The ground-state spin of spins 5/2 on a polyhedron of 13 triangles, 3 pentagons and 1 hexagon

All 15 sites have spin s = 5/2. H = Σ J Sᵢ·Sⱼ over 30 bonds:
J = 1 on the path 1–2–…–15, 1–3, 1–7, 1–8, 2–4, 2–11, 3–5, 4–11, 5–14, 6–14, 6–15, 7–15, 8–10, 9–12, 9–13, 10–12, 13–15
Without diagonalizing, which total spin from 1/2 to 75/2 has the least energy E(S)? M is the total Sᶻ.

Bounds are rounded outwards (lower ones down, upper ones up). Differences and the percentage come from the printed bounds.

Lieb–Mattis fails on the loop 1–2–3–1, with its 3 antiferromagnetic bonds. A best collinear state turns 2, 5, 7, 10, 13 down and frustrates 10 bonds, for an energy −187.5 + 2×62.5 = −62.5 and |M| = 25/2. Others tie with it at |M| = 5/2 and 15/2.

S(A) sums the spins on the sites A, and a ⊗ b → c gives the sizes of two spins and of their sum. In a coupled state Sᵢ acts as gᵢS(A) (projection theorem), with g = 1 at first. Joining A to B adds the energy K times the product S(A)·S(B), where K = Σ J gᵢgⱼ over the bonds between them:
  Align S(1,4,6,10,13) to 25/2: g = 1/5.
  Align S(2,5,8,12,15) to 25/2: g = 1/5.
  Align S(3,7,9,11,14) to 25/2: g = 1/5.
  S(1,4,6,10,13) with S(2,5,8,12,15), 25/2 ⊗ 25/2 → 13: product (182 − 168.75 − 168.75)/2 = −77.75, K = 10×1×(1/5)×(1/5) = 0.4, energy −31.1; g scales by 1/2 and 1/2.
  S(1,2,4,5,6,8,10,12,13,15) with S(3,7,9,11,14), 13 ⊗ 25/2 → 1/2: product (0.75 − 182 − 168.75)/2 = −175, K = 20×1×(1/10)×(1/5) = 0.4, energy −70.
So min E ≤ −31.1 − 70 = −101.1, with S = 1/2. A matrix-product state certifies E(1/2) ≤ −109.24. Any sector with a lower bound above that is out.

Split H − 5M into solvable pieces, whose minima add up to a lower bound. M′ is a piece's own M:
  0.5 S(1,2,3)² − 2.5M′ is least at spin 3/2: 0.5×3.75 − 2.5×(3/2) = −1.875; likewise S(6,7,15)² and S(8,9,10)²
  0.5 S(1,7,8)² − 2.5M′ is least at spin 3/2: 0.5×3.75 − 2.5×(3/2) = −1.875
  0.5 S(2,4,11)² − 2.5M′ is least at spin 3/2: 0.5×3.75 − 2.5×(3/2) = −1.875; likewise S(3,4,5)², S(5,6,14)², S(9,12,13)², S(10,11,12)² and S(13,14,15)²
The pieces' fields total 2×2.5 = 5 on every site. Subtract the squares' s(s+1) terms, 131.25. The sum is −3×1.875 − 1.875 − 6×1.875 − 131.25 = −150, so at M = S, E(S) ≥ −150 + 5S. That reaches −109.24 at S ≈ 8.15, and excludes S ≥ 17/2.

A moment bound minimizes ⟨H⟩ requiring only ⟨O†O⟩ ≥ 0 for spin polynomials O of a given degree, and that S² acts as S(S+1) in the moments used. Optimality adds two facts about a sector's lowest state: ⟨[H, Sᵢ·Sⱼ×Sₖ]⟩ = 0, and ⟨[O, [H, O]]⟩ ≥ 0 for O = Σ c Sᵢ·Sⱼ. Certified bounds on E(S) (costs are for S = 1/2), with a dash where one wasn't run:
S | multiplets | degree 1 (22 moments, <0.1 s) ≥ | degree 2 (996, 2 s) ≥ | + optimality (996, 3 s) ≥ | trial ≤
1/2 | 6.1×10⁸ | −131.11 | −113.48 | −112.71 | −109.24
3/2 | 1.2×10⁹ | −130.51 | −112.94 | −112.20 | −108.62
5/2 | 1.7×10⁹ | −129.51 | −112.00 | −111.28 | −107.60
7/2 | 2.1×10⁹ | −128.11 | −110.64 | −109.95 | −106.18
9/2 | 2.3×10⁹ | −126.31 | −108.86 | – | –
11/2 | 2.5×10⁹ | −124.11 | −106.66 | – | –
13/2 | 2.5×10⁹ | −121.51 | −104.03 | – | –
15/2 | 2.5×10⁹ | −118.51 | −100.96 | – | –
The spins not listed are already excluded.

Degree 1 removes none; degree 2 removes S = 9/2 to 15/2; optimality removes none. E(1/2) is enclosed to 3.47 (3.2% of 109.24). The bounds don't decide among S = 1/2 to 7/2. The trial energy for S = 3/2 is 0.62 above that for 1/2, and E(3/2) is enclosed to 3.58.

Uncertified, symmetrized ⟨Sᵢ·Sⱼ⟩ at S = 1/2 in the last relaxation (trial state in brackets), for one bond of each symmetry class: −4.25 (−3.82) on 1–2, −3.71 (−3.57) on 1–7, −2.88 (−3.34) on 2–3, −2.96 (−3.45) on 2–4, −4.10 (−3.74) on 2–11, −4.18 (−3.74) on 4–5.